A massless particle in a double Gaussian well: local-energy bounds for a nonlocal operator

In the continuum in three dimensions (ħ = c = 1), H = |p| + V(r), where |p| = √(−∇²) and V = −50e^(−r²) + 20e^(−4r²). Bound the lowest level E for ℓ = 0, ℓ = 1 and ℓ = 3. Gaps are relative to the binding energy.

Bounds are rounded outwards (lower ones down, upper ones up). Gaps come from the printed numbers.

Dividing out r^ℓ turns each sector into the radial problem in D = 3 + 2ℓ dimensions. The kernel of |p| is negative off the diagonal, so Barta's inequality survives: E ≥ inf L, with L = V + (|p|ψ)/ψ, for any positive ψ. Take ψ = z^h Q(z), with z = a²/(a² + r²), h = (D + 1)/2 and a polynomial Q. Since z^h is the Poisson kernel, |p| acts on it by a derivative in a, and further derivatives give |p|z^(h+j) = z^h Tⱼ(z)/a, with T₀ = 2hz − 1 and Tⱼ₊₁ = Tⱼ + [Tⱼ/2 − (1 − z)(hTⱼ + zTⱼ′)]/(h + j). For each number of terms, a is chosen anew and linear programs choose Q, which is rounded to integers, and interval arithmetic proves each infimum. The tables show L at a few radii, the Ritz upper bound from the same functions, and the gap between the two bounds.

For ℓ = 0, D = 3, and the recursion starts with T₀ = −1 + 4z, T₁ = −1/4 − 2z + 6z², T₂ = −1/8 − z/2 − 3z² + 8z³ and T₃ = −5/64 − z/4 − 3z²/4 − 4z³ + 10z⁴.
- a = 0.6 and Q = 1 give L = V + (−5 + 20z)/3 ≥ −29.4, tightest at r ≈ 0.47. This ψ has ⟨|p|⟩ = 5/2 and ⟨V⟩ ≈ −28.896.
- a = 0.5 and Q = 4 − 3z give L = V + (−13 + 88z − 72z²)/(2Q) ≥ −29.1, tightest at r ≈ 0.47.
- a = 0.6 and Q = 1 + 56z − 47z² give L = V + (−365 − 3380z + 19080z² − 15040z³)/(24Q) ≥ −28.79, tightest at r ≈ 0 and 0.48.
- a = 1 and Q = 18 − 86z + 133z² − 63z³ give L = V + (−525 + 12368z − 55536z² + 84224z³ − 40320z⁴)/(64Q) ≥ −28.38, tightest at r ≈ 0 and 0.44.
- a = 0.6 and Q = 112 − 1133z + 4250z² − 6794z³ + 4934z⁴ − 1353z⁵ give L ≥ −28.037, tightest at r ≈ 0.27 and 0.51.
terms | L(0.08) | L(0.25) | L(0.5) | L(1) | L(2.5) | lower | upper | gap | lower bound's time
1 | −25.3 | −27.4 | −29.3 | −17.9 | −1.4 | −29.4 | −26.39 | 11% | 8 ms
2 | −28.2 | −27.9 | −29.0 | −17.8 | −1.3 | −29.1 | −27.09 | 7.2% | 0.3 s
3 | −28.36 | −27.67 | −28.77 | −18.70 | −5.37 | −28.79 | −27.782 | 3.6% | 0.2 s
4 | −28.24 | −28.06 | −28.30 | −27.07 | 0.51 | −28.38 | −27.755 | 2.2% | 0.3 s
6 | −27.898 | −28.029 | −28.036 | −26.64 | 0.12 | −28.037 | −27.9338 | 0.37% | 0.7 s
With up to eight terms Ritz reaches −27.9417, which leaves a gap of 0.34% of the binding energy, itself about 27.9.

For ℓ = 1, D = 5, and the recursion starts with T₀ = −1 + 6z, T₁ = −1/6 − 2z + 8z², T₂ = −1/16 − 3z/8 − 3z² + 10z³ and T₃ = −1/32 − 3z/20 − 3z²/5 − 4z³ + 12z⁴.
- a = 0.6 and Q = 1 give L = V + (−5 + 30z)/3 ≥ −27.4, tightest at r ≈ 0.50. This ψ has ⟨|p|⟩ = 25/6 and ⟨V⟩ ≈ −29.074.
- a = 0.5 and Q = 4 − 3z give L = V + (−7 + 60z − 48z²)/Q ≥ −27.2, tightest at r ≈ 0.51.
- a = 1.2 and Q = 7 − 24z + 21z² give L = V + (−115 + 2190z − 6800z² + 5600z³)/(32Q) ≥ −26.75, tightest at r ≈ 0.49.
- a = 0.8 and Q = 12 − 76z + 153z² − 84z³ give L = V + (−1505 + 43014z − 243984z² + 447840z³ − 241920z⁴)/(192Q) ≥ −26.53, tightest at r ≈ 0.53.
- a = 0.6 and Q = 178 − 1824z + 6929z² − 11417z³ + 8600z⁴ − 2449z⁵ give L ≥ −26.181, tightest at r ≈ 0.54 and 0.90.
terms | L(0.1) | L(0.3) | L(0.6) | L(1.2) | L(3) | lower | upper | gap | lower bound's time
1 | −22.2 | −25.4 | −26.8 | −11.5 | −1.3 | −27.4 | −24.90 | 9.6% | 7 ms
2 | −24.6 | −25.5 | −26.7 | −11.6 | −1.4 | −27.2 | −25.32 | 7.2% | 0.2 s
3 | −23.53 | −25.61 | −26.31 | −14.28 | 0.55 | −26.75 | −25.527 | 4.7% | 0.2 s
4 | −25.95 | −25.58 | −26.38 | −15.70 | 0.27 | −26.53 | −26.032 | 1.9% | 0.3 s
6 | −25.589 | −26.165 | −26.151 | −13.38 | 0.11 | −26.181 | −26.0912 | 0.34% | 0.9 s
With up to eight terms Ritz reaches −26.0992, which leaves a gap of 0.31% of the binding energy, itself about 26.1.

For ℓ = 3, D = 9, and the recursion starts with T₀ = −1 + 10z, T₁ = −1/10 − 2z + 12z², T₂ = −1/40 − z/4 − 3z² + 14z³ and T₃ = −1/112 − z/14 − 3z²/7 − 4z³ + 16z⁴.
- a = 0.6 and Q = 1 give L = V + (−5 + 50z)/3 ≥ −23.6, tightest at r ≈ 0.56. This ψ has ⟨|p|⟩ = 15/2 and ⟨V⟩ ≈ −29.357.
- a = 1 and Q = 8 − 31z + 31z² give L = V + (−227 + 5370z − 18600z² + 17360z³)/(40Q) ≥ −23.02, tightest at r ≈ 0.55.
- a = 0.8 and Q = 11 − 69z + 137z² − 75z³ give L = V + (−3839 + 122700z − 675840z² + 1242080z³ − 672000z⁴)/(448Q) ≥ −22.92, tightest at r ≈ 0.56.
- a = 0.6 and Q = 192 − 2115z + 8609z² − 15329z³ + 12472z⁴ − 3817z⁵ give L ≥ −22.617, tightest at r ≈ 0.60.
- With two terms the search removed under 15% of the error, so no bound is listed.
terms | L(0.1) | L(0.3) | L(0.6) | L(1.2) | L(3) | lower | upper | gap | lower bound's time
1 | −15.7 | −20.1 | −23.5 | −10.1 | −1.0 | −23.6 | −21.85 | 7.8% | 8 ms
3 | −18.25 | −20.91 | −22.94 | −9.56 | 0.67 | −23.02 | −22.341 | 3.0% | 0.2 s
4 | −22.06 | −21.47 | −22.88 | −11.42 | 0.53 | −22.92 | −22.480 | 2.0% | 0.3 s
6 | −19.38 | −22.198 | −22.617 | −11.63 | 0.34 | −22.617 | −22.5264 | 0.40% | 1.3 s
With up to eight terms Ritz reaches −22.5325, which leaves a gap of 0.38% of the binding energy, itself about 22.5.

The step from ℓ = 0 to ℓ = 1 is between 1.76 and 1.94.